Entropy of ternary arrays with restricted plaquette sums

Each site of the infinite square lattice holds 0, 1 or 2, and every 2×2 block must sum to 2, 3 or 7. All such arrays have weight 1. Bound κ = lim Z^(1/N), where Z sums these weights on a rectangle of N sites with free boundaries. The entropy per site is ln κ.

Bounds are rounded outwards (lower ones down, upper ones up), and the gaps between them come from the printed numbers.

Let λₙ and μₙ be the growth factors of Z per row on an open strip and on a cylinder, with rows of n sites. Building Z column by column instead uses a matrix S that is symmetric, because the weights are mirror symmetric. Rayleigh's principle for S, with half of a strip as trial vector, gives κ^(n−m) ≥ λₙ/λₘ for odd m < n, and tr Sⁿ gives κⁿ ≤ μₙ for even n (Calkin–Wilf).

Each growth factor is the top eigenvalue of a transfer matrix T. Rows equivalent under spatial symmetry form one class, as do those joined by a slash, which continue alike. Entry (i, j) sums the weights of all rows of class j that can follow one of class i. Rows that are forbidden, or that nothing can follow, are left out.

Strip of 1, on 0, 1, 2: T = [1 1 1; 1 1 1; 1 1 1], so λ₁ = 3.
Strip of 2, on 00, 01, 02/11, 12, 22: T = [0 0 3 2 0; 0 2 3 0 0; 1 2 0 0 0; 1 0 0 0 1; 0 0 0 2 0] has the characteristic factor x⁴ − 13x² − 12x + 6, so λ₂ ≈ 3.9560. Closing it changes nothing, so μ₂ = λ₂.
Strip of 3, on 000, 001, 002, 010/101, 011/102, 012, 020/111/202, 021/112, 022, 121/212, 122, 222: T = [0 0 0 0 0 0 3 4 0 2 0 0; 0 0 0 0 2 1 3 2 0 0 0 0; 0 0 1 0 2 1 0 0 0 0 0 0; 0 0 0 2 4 0 3 0 0 0 0 0; 0 1 1 2 2 0 0 0 0 0 0 0; 0 1 1 0 0 0 0 0 1 0 0 0; 1 2 0 2 0 0 0 0 0 0 0 0; 1 1 0 0 0 0 0 0 0 0 0 0; 0 0 0 0 0 1 0 0 0 0 0 0; 1 0 0 0 0 0 0 0 0 0 0 1; 0 0 0 0 0 0 0 0 0 0 1 0; 0 0 0 0 0 0 0 0 0 2 0 0], so λ₃ ≈ 6.2803.
Cylinder of 3, on 000, 001, 002, 011, 012, 111, 112: T = [0 0 0 0 0 1 3; 0 0 0 1 2 1 0; 0 0 0 1 0 0 0; 0 1 1 2 0 0 0; 0 1 0 0 0 0 0; 1 3 0 0 0 0 0; 1 0 0 0 0 0 0] maps (22, 41, 17, 53, 13, 47, 7) to (68, 126, 53, 164, 41, 145, 22), so 126/41 ≤ μ₃ ≤ 41/13. Numerically, μ₃ ≈ 3.0922.
Cylinder of 4, on 0000, 0001, 0002, 0011, 0012, 0101, 0102/0111, 0112, 0121, 0122, 0202/1111, 0212/1112, 0222, 1212, 1222, 2222: T = [0 0 0 0 0 0 0 0 0 0 3 8 0 2 0 0; 0 0 0 0 0 0 2 4 1 0 3 2 0 0 0 0; 0 0 1 0 2 0 2 0 1 0 0 0 0 0 0 0; 0 0 0 1 2 0 4 2 0 0 0 0 0 0 0 0; 0 0 1 1 1 0 0 0 0 0 0 0 0 0 0 0; 0 0 0 0 0 2 8 0 0 0 3 0 0 0 0 0; 0 1 1 2 0 2 2 0 0 0 0 0 0 0 0 0; 0 2 0 1 0 0 0 0 0 0 0 0 0 0 0 0; 0 1 1 0 0 0 0 0 0 0 0 0 1 0 0 0; 0 0 0 0 0 0 0 0 0 1 0 0 0 0 0 0; 1 4 0 0 0 2 0 0 0 0 0 0 0 0 0 0; 1 1 0 0 0 0 0 0 0 0 0 0 0 0 0 0; 0 0 0 0 0 0 0 0 1 0 0 0 0 0 0 0; 1 0 0 0 0 0 0 0 0 0 0 0 0 0 0 1; 0 0 0 0 0 0 0 0 0 0 0 0 0 0 1 0; 0 0 0 0 0 0 0 0 0 0 0 0 0 2 0 0], so μ₄ ≈ 8.0373.

Each eigenvalue lies between a Rayleigh quotient and the largest ratio (Tv)ᵢ/vᵢ of a positive vector (Collatz–Wielandt), and what follows uses those enclosures unrounded, or the exact values. The table takes the best m, and gives the least gap so far in ln κ over the entropy, Δ ≈ 0.465 per site.
n | m | κ ≥ | κ ≤ | gap/Δ | time
2 | 1 | 1.3186 | 1.9890 | 88% | <0.01 s
3 | 1 | 1.4468 | – | 68% | <0.01 s
4 | 3 | 1.5474 | 1.6838 | 18% | <0.01 s
5 | 3 | 1.5740 | – | 15% | <0.01 s
6 | 3 | 1.5724 | 1.6240 | 6.7% | 0.01 s
7 | 5 | 1.5850 | – | 5.2% | 0.01 s
8 | 5 | 1.5828 | 1.6049 | 2.7% | 0.1 s
9 | 7 | 1.5885 | – | 2.2% | 0.09 s
10 | 7 | 1.5868 | 1.5975 | 1.2% | 0.7 s
11 | 9 | 1.5898 | – | 1.0% | 0.9 s
12 | 9 | 1.5886 | 1.5942 | 0.59% | 13 s

Parity matters here: λ₅/λ₄ = 1.6012 exceeds κ and μ₃^(1/3) = 1.457 is below κ.

Altogether 1.5898 ≤ κ ≤ 1.5942, so 0.4636 ≤ ln κ ≤ 0.4664. With activities exp(∓0.2) for state 2, μ₁₂ gives κ ≤ 1.5735 and κ ≤ 1.6198. By convexity, with κ ≥ 1.5898, its share ρ of the sites obeys 0.051 ≤ ρ ≤ 0.094.